Necessary and sufficient conditions for the well (1 + 2r)/(1 + r)⁶ to bind

In the continuum in three dimensions, H = −∇² − g v(r) (ħ = 1, mass ½), with v(r) = (1 + 2r)/(1 + r)⁶. For angular momenta ℓ = 0, 1, 2, 3, 4, 5 and 12, bound the coupling at which the first bound state appears.

Bounds and their coefficients are rounded outwards (lower bounds down, sufficient couplings up). The table of lower bounds and the errors come from the printed numbers.

With t = ln r and λ = ℓ + ½, a sector binds exactly when some w(t), which stands for √r times the radial function, has ∫(w′² + λ²w²) dt < g∫q w² dt, where q = r²v. Hölder's inequality and the sharp Sobolev inequality on the line then require g^p I(p) ≥ C(2λ)^(2p−1), with I(p) = ∫q^p dt and C = p^p Γ(p)²/((p − 1)^(p−1) Γ(2p)) (Glaser–Martin–Grosse–Thirring). p = 1 is Bargmann's condition. Below, y = 1 + r.

I(1) = ∫₁^∞ [2/y⁴ − 3/y⁵ + 1/y⁶] dy = 2/3 − 3/4 + 1/5 = 7/60 ≈ 0.116667, so g ≥ 120λ/7
I(5/4) = ∫ r^(3/2) (1 + 2r)^(5/4)/(1 + r)^(15/2) dr ≈ 0.0485631, so g ≥ 28.994λ^(6/5)
I(3/2) = ∫ r²(1 + 2r)^(3/2)/(1 + r)⁹ dr ≈ 0.0207046, so g ≥ 33.869λ^(4/3)
I(2) = ∫₁^∞ [4/y⁷ − 16/y⁸ + 25/y⁹ − 19/y¹⁰ + 7/y¹¹ − 1/y¹²] dy = 2/3 − 16/7 + 25/8 − 19/9 + 7/10 − 1/11 = 109/27720 ≈ 0.00393218, so g ≥ 36.828λ^(3/2)
I(3) = ∫₁^∞ [8/y¹⁰ − 52/y¹¹ + 146/y¹² − 231/y¹³ + 225/y¹⁴ − 138/y¹⁵ + 52/y¹⁶ − 11/y¹⁷ + 1/y¹⁸] dy = 8/9 − 26/5 + 146/11 − 77/4 + 225/13 − 69/7 + 52/15 − 11/16 + 1/17 = 1909/12252240 ≈ 0.000155808, so g ≥ 35.885λ^(5/3)
I(4) = ∫₁^∞ [16/y¹³ − 144/y¹⁴ + 584/y¹⁵ − 1408/y¹⁶ + 2241/y¹⁷ − 2471/y¹⁸ + 1925/y¹⁹ − 1059/y²⁰ + 403/y²¹ − 101/y²² + 15/y²³ − 1/y²⁴] dy = 4/3 − 144/13 + 292/7 − 1408/15 + 2241/16 − 2471/17 + 1925/18 − 1059/19 + 403/20 − 101/21 + 15/22 − 1/23 = 35221/5354228880 ≈ 6.57816×10⁻⁶, so g ≥ 33.881λ^(7/4)
I(6) ≈ 1.28238×10⁻⁸, so g ≥ 30.838λ^(11/6)
p → ∞ is Hardy's bound. q peaks at r ≈ 0.768, where dq/dr = −2r(−1 − r + 3r²)/(1 + r)⁷ vanishes, and q ≤ 0.048976 gives g ≥ 20.418λ².

The resulting lower bounds on g are:
ℓ | p = 1 | 5/4 | 3/2 | 2 | 3 | 4 | 6 | ∞
0 | 8.57 | 12.62 | 13.440 | 13.02 | 11.3 | 10.0 | 8.65 | 5.10
1 | 25.7 | 47.1 | 58.1 | 67.6 | 70.533 | 68.8 | 64.8 | 45.9
2 | 42.8 | 87.0 | 114 | 145 | 165.2 | 168.40 | 165.4 | 127
3 | 60.0 | 130 | 179 | 241 | 289 | 303.4 | 306.58 | 250
4 | 77.1 | 176 | 251 | 351 | 440 | 471 | 486.00 | 413
5 | 94.2 | 224 | 328 | 475 | 614 | 669 | 702.1 | 617
12 | 214 | 600 | 982 | 1627 | 2415 | 2815 | 3162 | 3190

As v never rises, the s wave also needs √g ∫√v dr ≥ π/2 (Calogero–Cohn), and ∫√v dr ≈ 0.7853982 gives g ≥ 3.9. Martin's s-wave condition is g² ∫v dr ∫r²v dr ≥ 1. Here ∫v dr = 1/2 − 1/5 = 3/10 = 0.3 and ∫r²v dr = 1 − 5/3 + 1 − 1/5 = 2/15 ≈ 0.133333, so g ≥ 4.9.

Any trial w gives a sufficient coupling, the left side's integral over the right's. Calogero's has a kink at r = R, and the Sobolev optimizers are smooth.
ℓ = 0: √min(r/R, R/r) with R = 0.74 gives 1/0.061975, or 16.2. √sech(ln(r/0.73)) gives (3π/8)/0.0871888, or 13.513.
ℓ = 1: min(r/R, R/r)^(3/2) with R = 0.76 gives 3/0.029397, or 102.1. sech²(3 ln(r/0.75)/4) gives (24/5)/0.06790978, or 70.683.
ℓ = 2: min(r/R, R/r)^(5/2) with R = 0.76 gives 5/0.018749, or 267. sech³(5 ln(r/0.75)/6) gives (64/7)/0.0542741, or 168.458.
ℓ = 3: min(r/R, R/r)^(7/2) with R = 0.77 gives 7/0.013666, or 513. sech⁵(7 ln(r/0.75)/10) gives (512/33)/0.0504625, or 307.46.
ℓ = 4: min(r/R, R/r)^(9/2) with R = 0.77 gives 9/0.010725, or 840. sech⁵(9 ln(r/0.76)/10) gives (1536/77)/0.0409749, or 486.84.
ℓ = 5: min(r/R, R/r)^(11/2) with R = 0.77 gives 11/0.0088166, or 1248. sech⁸(11 ln(r/0.76)/16) gives (32768/1105)/0.0419120, or 707.54.
ℓ = 12: min(r/R, R/r)^(25/2) with R = 0.77 gives 25/0.0039103, or 6394. sech⁸(25 ln(r/0.77)/16) gives (163840/2431)/0.0196246, or 3435.

A validated node count gives the true thresholds, and relative errors are measured from the middle of its interval. The table has them for the better upper bound and for the best finite p above. Its last columns share out the latter's loss, unless that is negligible, between the two inequalities, in the true state (uncertified).
ℓ | between | upper bound's error | p | its error | Hölder's share | Sobolev's
0 | 13.4857 and 13.4858 | 0.20% | 3/2 | 0.34% | 63% | 37%
1 | 70.6249 and 70.6250 | 0.082% | 3 | 0.13% | 65% | 35%
2 | 168.4399 and 168.4400 | 0.011% | 4 | 0.024% | – | –
3 | 307.044 and 307.045 | 0.14% | 6 | 0.15% | 55% | 45%
4 | 486.467 and 486.468 | 0.077% | 6 | 0.096% | 54% | 46%
5 | 706.717 and 706.718 | 0.12% | 6 | 0.65% | 53% | 47%
12 | 3391.8 and 3391.9 | 1.3% | 6 | 6.8% | 52% | 48%

Where the rounded working above lands on a short decimal, the bound is taken one unit further out, to allow for the digits not shown.